29 free fermions in a decomino

· A B ·
C D E ·
F G H I
J · · ·

A to J are unit squares. Spinless fermions fill the lowest 29 levels λₙ of the continuum −∇² in their union, which has hard walls. Bound each level and the total energy. Which level is sin πx sin πy?

Bounds are rounded outwards (lower ones down, upper ones up). Gaps and percentages come from the printed bounds.

With area 10, the Li–Yau bound on the sum is 2π×29²/10 ≥ 528.4. Cutting the region into rectangles, and freeing each side that isn't entirely wall, lowers every level. A rectangle's levels are π² times the sum of (half-waves/length)² along x and y:

piece | size | hard on | levels/π²
ABDEGH | 2×3 | bottom, top | 0 + (1/3)² = 1/9; (1/2)² + (1/3)² = 13/36; 0 + (2/3)² = 4/9; (1/2)² + (2/3)² = 25/36; 0 + 1 = 1; 1 + (1/3)² = 10/9; (1/2)² + 1 = 5/4; 1 + (2/3)² = 13/9; 0 + (4/3)² = 16/9; 1 + 1 = 2; (1/2)² + (4/3)² = 73/36; (3/2)² + (1/3)² = 85/36; (3/2)² + (2/3)² = 97/36; 0 + (5/3)² = 25/9; 1 + (4/3)² = 25/9; (1/2)² + (5/3)² = 109/36; (3/2)² + 1 = 13/4; 1 + (5/3)² = 34/9; too high: 0 + 2² = 4
CF | 1×2 | left, top | (1/2)² + (1/4)² = 5/16; (1/2)² + (3/4)² = 13/16; (1/2)² + (5/4)² = 29/16; (3/2)² + (1/4)² = 37/16; (3/2)² + (3/4)² = 45/16; (1/2)² + (7/4)² = 53/16; (3/2)² + (5/4)² = 61/16; too high: (1/2)² + (9/4)² = 85/16
I | 1×1 | right, bottom, top | (1/2)² + 1 = 5/4; (3/2)² + 1 = 13/4; too high: (1/2)² + 2² = 17/4
J | 1×1 | left, right, bottom | 1 + (1/2)² = 5/4; 1 + (3/2)² = 13/4; too high: 2² + (1/2)² = 17/4

Hard partitions raise every level:

piece | size | levels/π²
ABDEGH | 2×3 | (1/2)² + (1/3)² = 13/36; (1/2)² + (2/3)² = 25/36; 1 + (1/3)² = 10/9; (1/2)² + 1 = 5/4; 1 + (2/3)² = 13/9; 1 + 1 = 2; (1/2)² + (4/3)² = 73/36; (3/2)² + (1/3)² = 85/36; (3/2)² + (2/3)² = 97/36; 1 + (4/3)² = 25/9; (1/2)² + (5/3)² = 109/36; (3/2)² + 1 = 13/4; 1 + (5/3)² = 34/9; (3/2)² + (4/3)² = 145/36; 2² + (1/3)² = 37/9; (1/2)² + 2² = 17/4; 2² + (2/3)² = 40/9; 1 + 2² = 5; 2² + 1 = 5; too high: (3/2)² + (5/3)² = 181/36
CFJ | 1×3 | 1 + (1/3)² = 10/9; 1 + (2/3)² = 13/9; 1 + 1 = 2; 1 + (4/3)² = 25/9; 1 + (5/3)² = 34/9; 2² + (1/3)² = 37/9; 2² + (2/3)² = 40/9; 1 + 2² = 5; 2² + 1 = 5; too high: 2² + (4/3)² = 52/9
I | 1×1 | 1 + 1 = 2; 1 + 2² = 5; 2² + 1 = 5; too high: 2² + 2² = 8

Crouzeix–Raviart levels μₙ on triangles of diameter at most h give 1/λₙ ≤ 1/μₙ + (0.1893h)² (Liu). This proves λ₃₁ ≥ 48.4, which lets the Lehmann–Goerisch method turn 30 piecewise polynomial Ritz functions into lower bounds. Level by level, there are four lower bounds and two upper ones:

n | ≥ cut | ≥ enclosing 4×4 box | ≥ Liu | ≥ Lehmann | ≤ Ritz | ≤ partitioned
1 | 1.09 | 1.23 | 2.64 | 2.6558 | 2.6559 | 3.57
2 | 3.08 | 3.08 | 5.39 | 5.4162 | 5.4163 | 6.86
3 | 3.56 | 3.08 | 6.68 | 6.7168 | 6.7169 | 10.97
4 | 4.38 | 4.93 | 9.56 | 9.6353 | 9.6354 | 10.97
5 | 6.85 | 6.16 | 11.08 | 11.1701 | 11.1702 | 12.34
6 | 8.01 | 6.16 | 11.74 | 11.8103 | 11.8104 | 14.26
7 | 9.86 | 8.01 | 12.73 | 12.8168 | 12.8169 | 14.26
8 | 10.96 | 8.01 | 15.07 | 15.1705 | 15.1706 | 19.74
9 | 12.33 | 10.48 | 16.19 | 16.2909 | 16.2910 | 19.74
10 | 12.33 | 10.48 | 19.30 | 19.4931 | 19.4932 | 19.74
11 | 12.33 | 11.10 | 19.39 | 19.5728 | 19.5729 | 20.02
12 | 14.25 | 12.33 | 19.60 | 19.7392 | 19.7393 | 23.31
13 | 17.54 | 12.33 | 22.46 | 22.7179 | 22.7181 | 26.60
14 | 17.88 | 15.42 | 24.38 | 24.6487 | 24.6489 | 27.42
15 | 19.73 | 15.42 | 26.12 | 26.3920 | 26.3923 | 27.42
16 | 20.01 | 16.03 | 26.63 | 26.9446 | 26.9448 | 29.89
17 | 22.82 | 16.03 | 28.64 | 29.0396 | 29.0399 | 32.08
18 | 23.30 | 17.88 | 29.24 | 29.6292 | 29.6295 | 37.29
19 | 26.59 | 17.88 | 32.46 | 32.9226 | 32.9233 | 37.29
20 | 27.41 | 19.73 | 32.97 | 33.3903 | 33.3913 | 39.76
21 | 27.41 | 20.97 | 35.06 | 35.6151 | 35.6166 | 40.58
22 | 27.75 | 20.97 | 35.92 | 36.5253 | 36.5271 | 40.58
23 | 29.88 | 22.82 | 37.64 | 38.2937 | 38.2964 | 41.95
24 | 32.07 | 22.82 | 39.82 | 40.5866 | 40.5905 | 43.87
25 | 32.07 | 24.67 | 40.60 | 41.3933 | 41.3986 | 43.87
26 | 32.07 | 24.67 | 41.47 | 42.2159 | 42.2223 | 49.35
27 | 32.69 | 25.29 | 42.45 | 43.2968 | 43.3057 | 49.35
28 | 37.28 | 25.29 | 43.84 | 44.6818 | 44.6928 | 49.35
29 | 37.62 | 27.75 | 45.04 | 45.8873 | 45.9097 | 49.35

Below, bracketing sums the cut and partitioned columns, and the finer Liu row and the last row sum theirs. The other rows are separate runs. Rows with a polynomial degree use Lehmann–Goerisch and Ritz, on meshes that are plain or graded towards the re-entrant corners. Liu's totals are compared with the last upper bound.

method | size | total ≥ | total ≤ | gap/upper | time
bracketing | 4 and 3 pieces | 563 | 842 | 33% | –
Liu, h = 0.35 | 448 edges | 610.6 | – | 18% | 70 ms
Liu, h = 0.088 | 7552 edges | 734.1 | – | 1.4% | 1.7 s
degree 2 | 129 functions | no bound, as Ritz value 30 is 53.48 | 799.0 | – | 10 ms
degree 3 | 313 functions | 693 | 751 | 7.7% | 40 ms
degree 3, graded | 619 functions | 710 | 749 | 5.2% | 60 ms
degree 5, graded | 2661 functions | 744.668 | 744.737 | 0.0093% | 0.3 s

The function sin πx sin πy vanishes on every grid line, so 2π² = 19.739… is an exact level. Only the enclosure of λ₁₂ contains it, so it is that level, and simple. It has 10 nodal domains, where Courant's theorem allows 12.